Temple and Schur bounds for Fe₄ as a butterfly

All 4 sites are Fe³⁺ (s = 5/2). H = Σ J Sᵢ·Sⱼ over 5 bonds (model values, cm⁻¹):
J = 60 on 1–3, 2–3
J = 50 on 1–4
J = 40 on 2–4
J = 20 on 1–2
Bound E(S), the lowest energy of total spin S, and find the ground state's spin.

Bounds are rounded outwards (lower ones down, upper ones up), and the squared elements w and the terms of Schur's sum are rounded up. Errors and differences come from the printed numbers.

With S(…) summing spins, H is H₀ = 20 S₁·S₂ + 50 S(1,2)·S(3,4) plus V = 10 S₁·S₃ + 10 S₂·S₃ − 10 S₂·S₄. If S(1,2) and S(3,4) have spins a and b, H₀ has Kambe's levels ε = −15 a(a+1) − 25 b(b+1) + 25 S(S+1) − 175. Piece by piece,
  10 S₃·S(1,2) ≥ −10×(5/2)×(5 + 1) = −150
  −10 S₂·S₄ ≥ −10×(5/2)×(5/2) = −62.5
So V ≥ −150 − 62.5 = −212.5.

By Weyl, a sector's nth level is at least its nth ε − 212.5; ρ is this bound for n = 2. Its first Kambe state has ⟨H⟩ = η ≥ E, where each bond of V adds J × projection factors × the dot product of the groups it joins. V's squared elements w to other states follow from 6j symbols, and only nonzero ones are listed. Temple gives E ≥ η − Σw/(ρ − η) if η < ρ. The Schur complement gives E ≥ L if L < ρ and Σ w/(ε − 212.5 − L) ≤ η − L.

S = 0, 6 multiplets: (a, b) = (5, 5) at ε = −1375, (4, 4) at −975, (3, 3) at −655, (2, 2) at −415, …
  η = −1375 + 10×(1/2)×(1/2)×(−30) + 10×(1/2)×(1/2)×(−30) − 10×(1/2)×(1/2)×(−30) = −1450, and ρ = −1187.5.
  To (4, 4) at −975: w = (10 − 10 − 10)²×275/144 < 191
  Temple: E ≥ −1450 − 191/262.5 ≥ −1450.728.
  Schur: L = −1450.726 works, as 191/263.226 ≤ 0.7257 ≤ 0.726.

S = 1, 15 multiplets: (a, b) = (5, 5) at ε = −1325, (4, 5) at −1175, (5, 4) at −1075, (4, 4) at −925, …
  η = −1325 + 10×(1/2)×(1/2)×(−29) + 10×(1/2)×(1/2)×(−29) − 10×(1/2)×(1/2)×(−29) = −1397.5, and ρ = −1387.5.
  To (4, 5) at −1175: w = (10 − 10 + 10)²×3/8 = 37.5
  To (5, 4) at −1075: w = (10 + 10 + 10)²×3/8 = 337.5
  To (4, 4) at −925: w = (10 − 10 − 10)²×11/6 < 183.4
  Temple: E ≥ −1397.5 − 558.4/10 ≥ −1453.340.
  Schur: L = −1403.452 works, as 37.5/15.952 + 337.5/115.952 + 183.4/265.952 ≤ 2.3509 + 2.9107 + 0.6896 = 5.9512 ≤ 5.952.

S = 2, 21 multiplets: (a, b) = (5, 5) at ε = −1225, (4, 5) at −1075, (5, 4) at −975, (3, 5) at −955, …
  η = −1225 + 10×(1/2)×(1/2)×(−27) + 10×(1/2)×(1/2)×(−27) − 10×(1/2)×(1/2)×(−27) = −1292.5, and ρ = −1287.5.
  To (4, 5) at −1075: w = (10 − 10 + 10)²×13/12 < 108.34
  To (5, 4) at −975: w = (10 + 10 + 10)²×13/12 = 975
  To (4, 4) at −825: w = (10 − 10 − 10)²×91/54 < 168.52
  Temple: E ≥ −1292.5 − 1251.86/5 ≥ −1542.872, worse than Weyl's −1437.5.
  Schur: L = −1306.883 works, as 108.34/19.383 + 975/119.383 + 168.52/269.383 ≤ 5.58944 + 8.167 + 0.62558 = 14.38202 ≤ 14.383.

Diagonalization certifies −1450.44975 ≤ E(0) ≤ −1450.44974. Errors from that upper end, relative to η − E ≈ −1450 + 1450.44974 = 0.44974, with Schur and Ritz keeping the lowest Kambe states exactly:
  Weyl: ≥ −1587.5 (30473%)
  Temple: ≥ −1450.728 (62%)
  1 state: ≥ −1450.726 (61%), ≤ −1450 (100%)
  2 states: ≥ −1450.45003 (0.064%), ≤ −1450.44887 (0.19%)
  3 states: ≥ −1450.44975 (<0.01%), ≤ −1450.44974 (<0.01%)
Second-order perturbation theory, −1450 − 191/400 ≈ −1450.478, is too low by 6.3% of η − E.

For other spins Weyl gives E(3) ≥ −1287.5 from (5, 5), E(4) ≥ −1087.5 from (5, 5), E(5) ≥ −837.5 from (5, 5), and no less for the rest. So S = 0 is lowest, by between −1403.452 + 1450.44974 = 46.99774 and −1397.5 + 1450.44975 = 52.94975 cm⁻¹.